Choosing N-representability conditions beyond P, Q and G: 8 electrons in 6 orbitals of NSe⁻ at 2.90 Å

NSe⁻, with its nuclei 2.90 Å apart along z. We keep 8 electrons in 6 atom-centred combinations of ROHF/def2-SVP orbitals of the triplet, and freeze the other 34. They are 1 = p(N→Se), 2 = p(Se→N), 3 = px(Se), 4 = py(Se), 5 = px(N), 6 = py(N).

H = Σ h_pq E_pq + ½ Σ (pq|rs)(E_pq E_rs − δ_qr E_ps), where E_pq = a_p†a_q + b_p†b_q, and a and b annihilate up and down electrons. Our bounds are for this finite model, defined by these rounded integrals, with h_pq = h_qp, (pq|rs) = (qp|rs) = (rs|pq) and all others zero. All energies are in millihartree.
h11 = −2570, h22 = −2161, h33 = −2050, h44 = −2050, h55 = −2491, h66 = −2491, h12 = −24, h35 = −6, h46 = −6
(11|11) = 679, (11|22) = 230, (11|33) = 188, (11|44) = 188, (11|55) = 608, (11|66) = 608, (22|22) = 426, (22|33) = 370, (22|44) = 370, (22|55) = 203, (22|66) = 203, (33|33) = 416, (33|44) = 368, (33|55) = 172, (33|66) = 171, (44|44) = 416, (44|55) = 171, (44|66) = 172, (55|55) = 687, (55|66) = 618, (66|66) = 687
(12|12) = 5, (15|15) = 37, (16|16) = 37, (23|23) = 24, (24|24) = 24, (25|25) = 1, (26|26) = 1, (34|34) = 24, (56|56) = 35
(11|12) = −8, (22|12) = −1, (33|12) = −5, (33|35) = −2, (33|46) = −1, (44|12) = −5, (44|35) = −1, (44|46) = −2, (55|12) = −11, (55|35) = −1, (55|46) = −1, (66|12) = −11, (66|35) = −1, (66|46) = −1
(12|35) = 1, (12|46) = 1, (13|15) = 1, (13|23) = −1, (14|16) = 1, (14|24) = −1, (15|23) = 2, (15|25) = −1, (16|24) = 2, (16|26) = −1, (23|25) = 1, (24|26) = 1

How cheaply can we bound the energy E of the lowest triplet to within 0.7? The variational 2-RDM (two-electron reduced density matrix) lower bound, or bootstrap, is a semidefinite program. Its unknowns are the one- and two-body moments (expectation values), and it minimizes ⟨H⟩ under conditions that the true state meets. The moments that it finds, the minimizer, need not be those of any state. They can be taken real, and averaged over spin rotations and the changes of orbitals' signs that leave H unchanged. For an open shell, averaging over rotations makes the program smaller but the bound weaker. We start with the sum rules ⟨N⟩ = 8, ⟨E_pq N⟩ = 8⟨E_pq⟩ and ⟨S²⟩ = 2, and with ⟨O†O⟩ ≥ 0 for every O that removes two electrons (the P condition), adds two (Q) or moves one (G). At each step we try further conditions, going on to larger ones, up to a limit, if none gains much. We shortlist them by their results, and from that list keep the cheapest that meets the target, or else the cheapest that gains at least nine tenths as much as the best.

For orbital 1, say, α1 = a1†a1, β1 = b1†b1, α1′ = 1 − α1, n1 = E11, m1 = 2 − n1, q1 = n1 − 1, S1 is its spin, and z1 and s1 project on zero and single occupation. A configuration lists the number of electrons in each orbital. The upper bound comes from a trial state, here the lowest triplet eigenvector, at −9785.77. Its main configurations, with their weights rounded down, are 112211 81.4%, 202211 15.3%, 022211 1.4%, 111221 0.51%, 112112 0.51%, 021221 0.16%. Numbers are computed in floating point unless they are called proved. Proved bounds are rounded outwards. Unproved energies and gains can be off by 1 in their last digit, as we round them so that they add up. Working uses the printed numbers, an expectation value given without working uses the unrounded moments, and a 0 may be a small number rounded.

Step 1. P, Q and G give −9801.12, which leaves a gap of 15.35. We show a few of the moments, rounded, in units of 10⁻³. We mostly pick ones that differ a lot from the trial state's, or that a test below depends on.
moment | meaning | trial state | minimizer
m3 | holes in px(Se) | 9 | 96
m4 | holes in py(Se) | 9 | 96
q2 | excess electrons in p(Se→N) | −134 | −61
q2m3 | excess electrons in p(Se→N) times holes in px(Se) | 4 | 73
q2m4 | excess electrons in p(Se→N) times holes in py(Se) | 4 | 73
E53 | an electron from px(Se) to px(N) | 75 | 127
E64 | an electron from py(Se) to py(N) | 75 | 127
Against the trial state, the minimizer changes the terms of H that move no electrons by −14.8. Among the others, it saves most on moving an electron from px(Se) to px(N) (−1.4), then an electron from py(Se) to py(N) (−1.4), then a pair from px(Se) to p(Se→N) (−0.5).

To find the numbered tests, we scan thousands of simple inequalities at the minimizer, and pick a few that it breaks, favouring short ones with a large estimated gain. For contrast, we sometimes add one that it meets.

(1) X = m3 + m4 − q2, or 5 less the electrons in p(Se→N), px(Se) and py(Se), takes integer values, so X² ≥ X.
⟨X⟩ = ⟨m3 + m4 − q2⟩ = 96 + 96 − (−61) = 253
⟨X²⟩ = ⟨1 + m3 + m4 − s2 + 2 z3 + 2 z4 − 2 q2m3 − 2 q2m4 + 2 m3m4⟩ = 1000 + 96 + 96 − 737 + 2(3) + 2(3) − 2(73) − 2(73) + 2(1) = 177
⟨½X(X − 1)⟩ = ½(177) − ½(253) = −38, which is impossible. The trial state gives 15.3.

(2) An odd number of electrons in p(N→Se) and p(Se→N) leaves a net spin. With Y = q1 − q2 + 2 m3 + 2 m4 − 1 and T = S1 + S2, Y + 2Tz is odd, so its square is at least 1, and averaging over rotations gives 3Y² + 4T² ≥ 3.
⟨Y²⟩ = ⟨3 − 2 q1 + 2 q2 − s1 − s2 + 8 z3 + 8 z4 − 2 q1q2 + 4 q1m3 + 4 q1m4 − 4 q2m3 − 4 q2m4 + 8 m3m4⟩ = 3000 − 2(192) + 2(−61) − 789 − 737 + 8(3) + 8(3) − 2(−199) + 4(−21) + 4(−21) − 4(73) − 4(73) + 8(1) = 670
⟨T²⟩ = ⟨¾ s1 + ¾ s2 + 2 S1·S2⟩ = ¾(789) + ¾(737) + 2(−502) = 140.5
⟨3Y² + 4T² − 3⟩ = 3(670) + 4(140.5) − 3000 = −428, which is impossible. The trial state gives 1547. Mixing in 428/1975 ≈ 22% of the trial state would repair it, so alone it can close at most that much of the gap.

(3) Let T = S3 + S5, the spin of px(Se) and px(N), and R = S − T. They must couple to spin 1, so T·S = ½(S² + T² − R²) is 0 if T² = 0, and otherwise has these ranges: T² = ¾, −½ to 1; T² = 2, −1 to 2. So 2 + 4 T² − 5 T·S ≥ 0.
⟨T²⟩ = ⟨¾ s3 + ¾ s5 + 2 S3·S5⟩ = ¾(89) + ¾(969) + 2(−5) = 783.5
⟨T·R⟩ = ⟨S1·S3 + S2·S3 + S3·S4 + S3·S6 + S1·S5 + S2·S5 + S4·S5 + S5·S6⟩ = −8 + (−4) + 0 + 14 + 176 + (−224) + 14 + 236 = 204
With T·S = T² + T·R, ⟨2 + 4 T² − 5 T·S⟩ = ⟨2 − T² − 5 T·R⟩ = 2000 − 783.5 − 5(204) = 196.5, so it holds. The trial state gives 353.

Erdahl's T1 condition is ⟨O†O + OO†⟩ ≥ 0 for any sum O of products of three annihilators. The three-body terms cancel. T2 is like T1, but for products of a creator followed by two annihilators. Braces limit O to some orbitals. Three sets in braces give the orbitals for each of O's three factors. Doublet or quartet limits O to that spin. We can ask that a few orbitals have a positive reduced density matrix, with only the electron numbers and spins that the other orbitals can complete. Its higher moments are new unknowns, shared with any other condition on those orbitals.
A condition's cost is its number of Lagrange multipliers: one for an equation or inequality, and r(r + 1)/2 for each spin block with r rows, which makes 2034 for P, Q and G. Its least eigenvalue is that of its matrix at the current minimizer, in the moments' units, with a row for each distinct product of operators. Its gain is the rise in the bound when we add it and solve again. A density matrix has a row for each allowed state. Higher moments are chosen to make the least eigenvalue as large as possible, even where kept conditions share them.
To search for good orbitals for a type of condition, we estimate the gains of many choices, solve with up to three of the most promising, and list the best. Other candidates may just take the orbitals of a numbered test. In all we solve with 11 conditions, and list 7.
condition | cost | least eigenvalue | gain
(2) alone | 1 | – | 0.48
(1) for every choice of orbitals | 20 | – | 3.89
doublet T2 on {5,6}†{2}{1,2} | 21 | −23 | 0.65
T2 on {2,6} | 39 | −5.3 | 0.02
T1 on {1,2}{1,2}{2,5,6} | 58 | −21 | 0.61
density matrix of {2,3,4} | 77 | −0.79 | 3.72
T2 on {1,2}†{6}{1,2,5} | 99 | −33 | 0.79
We keep (1) for every choice of orbitals, and the gap falls to 11.46.

Step 2. The unit is now 10⁻⁴.
moment | meaning | trial state | minimizer
m3 | holes in px(Se) | 92 | 677
q2 | excess electrons in p(Se→N) | −1335 | −467
s2 | p(Se→N) singly occupied | 8253 | 7540
S1·S2 | spin correlation of p(N→Se) and p(Se→N) | −4779 | −5417
E21 | an electron from p(N→Se) to p(Se→N) | 6081 | 6640

(4) This tests the spins and occupations of p(N→Se), p(Se→N) and px(N) with the T2 operators u = b2†a1a2, v = b5†a1a5 and w = b6†a1a6, writing (u,v) for ⟨u†v + vu†⟩.
(u,u) = ⟨α1α2β2′ + α1′α2′β2⟩ = ⟨½ s2 + ⅔ S1·S2⟩ = ½(7540) + ⅔(−5417) ≈ 159
(v,v) = ⟨α1α5β5′ + α1′α5′β5⟩ = ⟨½ s5 + ⅔ S1·S5⟩ = ½(9781) + ⅔(1755) = 6060.5
(w,w) = ⟨α1α6β6′ + α1′α6′β6⟩ = ⟨½ s6 + ⅔ S1·S6⟩ = ½(9781) + ⅔(1755) = 6060.5
(u,v) = ⟨−a2†b5†b2a5⟩ = ⟨⅔ S2·S5⟩ = ⅔(−2085) = −1390
(u,w) = ⟨−a2†b6†b2a6⟩ = ⟨⅔ S2·S6⟩ = ⅔(−2085) = −1390
(v,w) = ⟨−a5†b6†b5a6⟩ = ⟨⅔ S5·S6⟩ = ⅔(2392) ≈ 1595
For O = 6u + v + w, (O,O) = 36(159) + 6060.5 + 6060.5 + 12(−1390) + 12(−1390) + 2(1595) = −12325, which is impossible. The trial state gives 8925. So alone it can close at most 12325/21250 ≈ 58% of the gap.

(5) W = 2 S1·S2 + S2·S6 vanishes unless p(Se→N) has an unpaired electron. If only orbital 1 has one too, W ≥ −3/2, and if only 6 has, W ≥ −¾. If both have, W is ¾ in the quartet and −¾ ± ½√3 in the doublets. So, rounding down, W ≥ −(13/8) s2.
⟨(13/8) s2 + 2 S1·S2 + S2·S6⟩ = (13/8)(7540) + 2(−5417) + (−2085) = −666.5, which is impossible. The trial state gives 1316. So alone it can close at most 666.5/1982.5 ≈ 34% of the gap.

(6) Let T = S1 + S2 + S3, the spin of p(N→Se), p(Se→N) and px(Se), and X = s1 − s2 − s3. If just 1 is singly occupied, X = 1 and a spin is left over, so T² ≥ ¾. Otherwise X ≤ 0. So T² ≥ ¾X.
⟨T² − ¾X⟩ = ⟨(3/2) s2 + (3/2) s3 + 2 S1·S2 + 2 S1·S3 + 2 S2·S3⟩ = (3/2)(7540) + (3/2)(623) + 2(−5417) + 2(−34) + 2(−21) = 1300.5, so it holds. The trial state gives 2924.

We solve with 13 conditions, and list 10.
condition | cost | least eigenvalue | gain
(4) alone | 1 | – | 0.79
(5) alone | 1 | – | 0.21
(4) with any coefficients | 6 | −326 | 0.79
T2 on {4,5,6}†{1}{2} | 27 | −216 | 0.82
doublet T2 on {5,6}†{1,2}{1,2} | 36 | −256 | 1.28
T1 on {1,2,6} | 37 | −224 | 0.56
T2 on {3,6} | 39 | −15 | 0.01
density matrix of {2,3,4} | 77 | 0 | 0.00
density matrix of {1,2,6} | 77 | −42 | 2.85
doublet T1 on {1}{2,5,6}{1,2,5,6} | 78 | −175 | 0.84
The last addition has cut the gain of the density matrix of {2,3,4} from 3.72 to 0.00. We keep the density matrix of {1,2,6}, and the gap falls to 8.61.

Step 3.
moment | meaning | trial state | minimizer
m3 | holes in px(Se) | 92 | 718
q2 | excess electrons in p(Se→N) | −1335 | −558
s2 | p(Se→N) singly occupied | 8253 | 7584
q2q5 | excess electrons in p(Se→N) times excess electrons in px(N) | 15 | 251
E21 | an electron from p(N→Se) to p(Se→N) | 6081 | 6421

(7) The spin of p(Se→N) can't pair fully with p(N→Se), px(N) and py(N) at once. They have spin j ≤ 3/2, and its product with a spin ½ is at least −(j + 1)/2. So S2·(S1 + S5 + S6) ≥ −(5/4) s2.
⟨(5/4) s2 + S1·S2 + S2·S5 + S2·S6⟩ = (5/4)(7584) + (−4776) + (−2827) + (−2209) = −332, which is impossible. The trial state gives 463. So alone it can close at most 332/795 ≈ 42% of the gap.

(8) An orbital that is empty or doubly occupied acts as a spin ½ (Anderson's pseudospin), which adding a pair flips. W = ¼[(n2 − 1)(n5 − 1) − (E25² + E52²)] is a product of the pseudospins of p(Se→N) and px(N). It is ¼ or −¾ if neither is singly occupied, and otherwise 0. So W ≤ ¼(1 − s5).
⟨¼(1 − s5) − W⟩ = ⟨¼ − ¼ s5 − ¼ q2q5 + ½ E52²⟩ = 2500 − ¼(9742) − ¼(251) + ½(−100) ≈ −48, which is impossible. The trial state gives 13.1.

T2′ extends T2 by letting each of its two squares add its own single annihilators, on any of the same orbitals, to O.
We solve with 35 conditions, and list 12. From a long list like this one we also drop some at random, but never the best of all.
condition | cost | least eigenvalue | gain
(7) alone | 1 | – | 0.05
density matrix of {2,5} | 14 | −28 | 0.06
(8) for every choice of orbitals | 30 | – | 0.09
doublet T2 on {5,6}†{1,2}{1,2} | 36 | −12 | 0.00
T2 on {3,6} | 39 | −39 | 0.03
density matrix of {1,2,5} | 77 | −31 | 1.53
density matrices of {1,2,5}, {2,3,5} and {2,4,5} | 231 | −31 | 1.59
T2′ on {1,5}†{1,5}{1,2,5} | 274 | −62 | 0.37
density matrix of {1,2,5,6} | 426 | −15 | 7.94
T2′ on {1,3,5}†{1,2,5}{1,2,5} | 675 | −115 | 0.99
density matrices of {1,2,3,5} and {1,2,5,6} | 852 | −17 | 8.23
T1 on {1,2,3,4,5} | 875 | −215 | 0.49
We keep the density matrix of {1,2,5,6}, and the gap falls to 0.67.

These three additions cost 523, and meet the target. Leaving out each addition in turn would lose 0.00, 0.00 and 7.94. So the density matrix of {1,2,6}, the costliest that the target can spare, could now be dropped, which would save 77 and leave a gap of 0.67. For comparison, P, Q and G would leave 13.96 with all of T1 at a cost of 2695, or 5.70 with all of T2′ at a cost of 30201.

For the member of the multiplet with Sz = S, which S₊ annihilates, instead of the average over rotations, P, Q and G alone would cost 5772 and leave an energy gap of 7.02.

For the conditions that we kept, the Lagrange multipliers write H as a constant plus terms with nonnegative expectation values (a sum-of-squares certificate, too long to print). Rounding them and the trial state, checking in exact arithmetic and rounding the result outwards proves −9786.44 ≤ E ≤ −9785.76.
Evaluating the certificate in the trial state shows where the remaining gap is, rounded so as to add up: 0.07 in P, 0.10 in Q, 0.30 in G, 0.01 in the density matrix of {1,2,6} and 0.19 in the density matrix of {1,2,5,6}. The other condition has under 0.01.